Handy–Bessis bounds for a planar rotor in the potential 3 cos φ + cos 2φ

A planar rotor has H = n² + V in units of its rotational constant, with V = 3 cos φ + cos 2φ and n = −i d/dφ on functions of period 2π. V has local minima of −2.12 at φ ≈ ±2.42; a local maximum of −2.00 at φ = π; a local maximum of 4.00 at φ = 0. Bound the lowest level, E₀.

Bounds, including derived ones, are rounded outwards (lower ones down, upper ones up). Widths come from the printed numbers.

The lowest state has no node, so cₜ = ∫ψ cos tφ dφ are the moments of a positive measure. For a test function h, (H − E)h = R with
  R = −h″ + (3 cos φ + cos 2φ − E)h.
At E = E₀, ∫Rψ dφ = 0. Taking h = cos tφ gives
  0.5cₜ₊₂ + 1.5cₜ₊₁ + [t² − E]cₜ + 1.5cₜ₋₁ + 0.5cₜ₋₂ = 0
With c₀ = 1, in terms of E and c₁,
  c₂ = E − 3c₁
  c₃ = −3 − 3E + 6c₁ + 2Ec₁
  c₄ = 8 + E + 2E² + 3c₁ − 12Ec₁
  c₅ = 30 + 42E − 12E² − 109c₁ + 12Ec₁ + 4E²c₁
  c₆ = −337 − 134E − 26E² + 4E³ + 216c₁ + 348Ec₁ − 36E²c₁

Their Toeplitz matrix must be positive. Where that fails, some h has R > 0, which the integral above forbids at E₀. At E = −1.8,
  h = 400 − 300 cos φ + cos 2φ
  h″ = 300 cos φ − 4 cos 2φ
  R = 270.5 + 211.5 cos φ − 44.2 cos 2φ − 148.5 cos 3φ + 0.5 cos 4φ
R is positive, with minimum 13 at φ ≈ ±2.29. As h > 0 too, the local energy E + R/h exceeds E, and E₀ > −1.8 (Barta).
At E = −1.53,
  h = 209 − 215 cos φ + 19.4 cos 2φ + 8 cos 3φ − cos 4φ
  h″ = 215 cos φ − 77.6 cos 2φ − 72 cos 3φ + 16 cos 4φ
  R = 6.97 + 8.65 cos φ + 5.282 cos 2φ + 4.34 cos 3φ + 4.17 cos 4φ + 2.5 cos 5φ − 0.5 cos 6φ
R is positive, with minimum 0.43 at φ = π. Also h > 0, so E₀ > −1.53.
At E = −1.2,
  h = −14 + 30 cos φ − cos 2φ
  h″ = −30 cos φ + 4 cos 2φ
  R = 27.7 + 37.5 cos φ + 25.8 cos 2φ + 13.5 cos 3φ − 0.5 cos 4φ
R is positive, with minimum 1.4 at φ ≈ ±1.54. Here h changes sign at φ ≈ ±1.11. Kept only where h < 0, so that hR < 0, the test function is a trial state of energy below E, so E₀ < −1.2.
At E = −1.512,
  h = −207 + 220 cos φ − 20 cos 2φ − 8 cos 3φ + cos 4φ
  h″ = −220 cos φ + 80 cos 2φ + 72 cos 3φ − 16 cos 4φ
  R = 7.016 + 7.64 cos φ + 1.26 cos 2φ − 2.596 cos 3φ − 4.488 cos 4φ − 2.5 cos 5φ + 0.5 cos 6φ
R is positive, with minimum 0.48 at φ ≈ ±2.70. Here h < 0, so the local energy E + R/h is below E, and E₀ < −1.512.
The table has the best bounds found as more moments are used, each with an exactly checked h. Diagonalization guides the search for E. The interval's width is relative to the first excitation energy, E₁ − E₀ ≈ 1.46.

moments up to | largest parity block | E₀ | width | seconds
harmonic 2 | 2 | [−2.13, 4.01] | 4.2 | 0.03
harmonic 4 | 3 | [−1.75, −1.29] | 0.32 | 0.02
harmonic 6 | 4 | [−1.528, −1.515] | 0.0089 | 0.02
harmonic 8 | 5 | [−1.52149, −1.521380] | 7.5×10⁻⁵ | 0.03
harmonic 10 | 6 | [−1.52143021, −1.52142990] | 2.1×10⁻⁷ | 0.05

Let E* be the lowest level for V = 3 cos φ + 0.5 cos 2φ. With test functions h,
  R = −h″ + (3 cos φ + 0.5 cos 2φ − E)h
  0.25cₜ₊₂ + 1.5cₜ₊₁ + [t² − E]cₜ + 1.5cₜ₋₁ + 0.25cₜ₋₂ = 0
  c₂ = 2E − 6c₁
  c₃ = −6 − 12E + 31c₁ + 4Ec₁
  c₄ = 35 + 40E + 8E² − 96c₁ − 48Ec₁
At E = −1.69,
  h = 4.6 − 5 cos φ + cos 2φ
  h″ = 5 cos φ − 4 cos 2φ
  R = 0.524 + 0.6 cos φ + 0.49 cos 2φ + 0.25 cos 3φ + 0.25 cos 4φ
R is positive, with minimum 0.026 at φ ≈ ±2.35. Also h > 0, so E* > −1.69.
At E = −1.63,
  h = −4.42 + 5.3 cos φ − cos 2φ
  h″ = −5.3 cos φ + 4 cos 2φ
  R = 0.4954 + 0.504 cos φ + 0.11 cos 2φ − 0.175 cos 3φ − 0.25 cos 4φ
R is positive, with minimum 0.019 at φ ≈ ±1.80. Here h < 0, so the local energy E + R/h is below E, and E* < −1.63.
Moments up to harmonic 10 put E* in [−1.65913579, −1.65913555], and E* − E₀ in [−0.13770589, −0.13770534].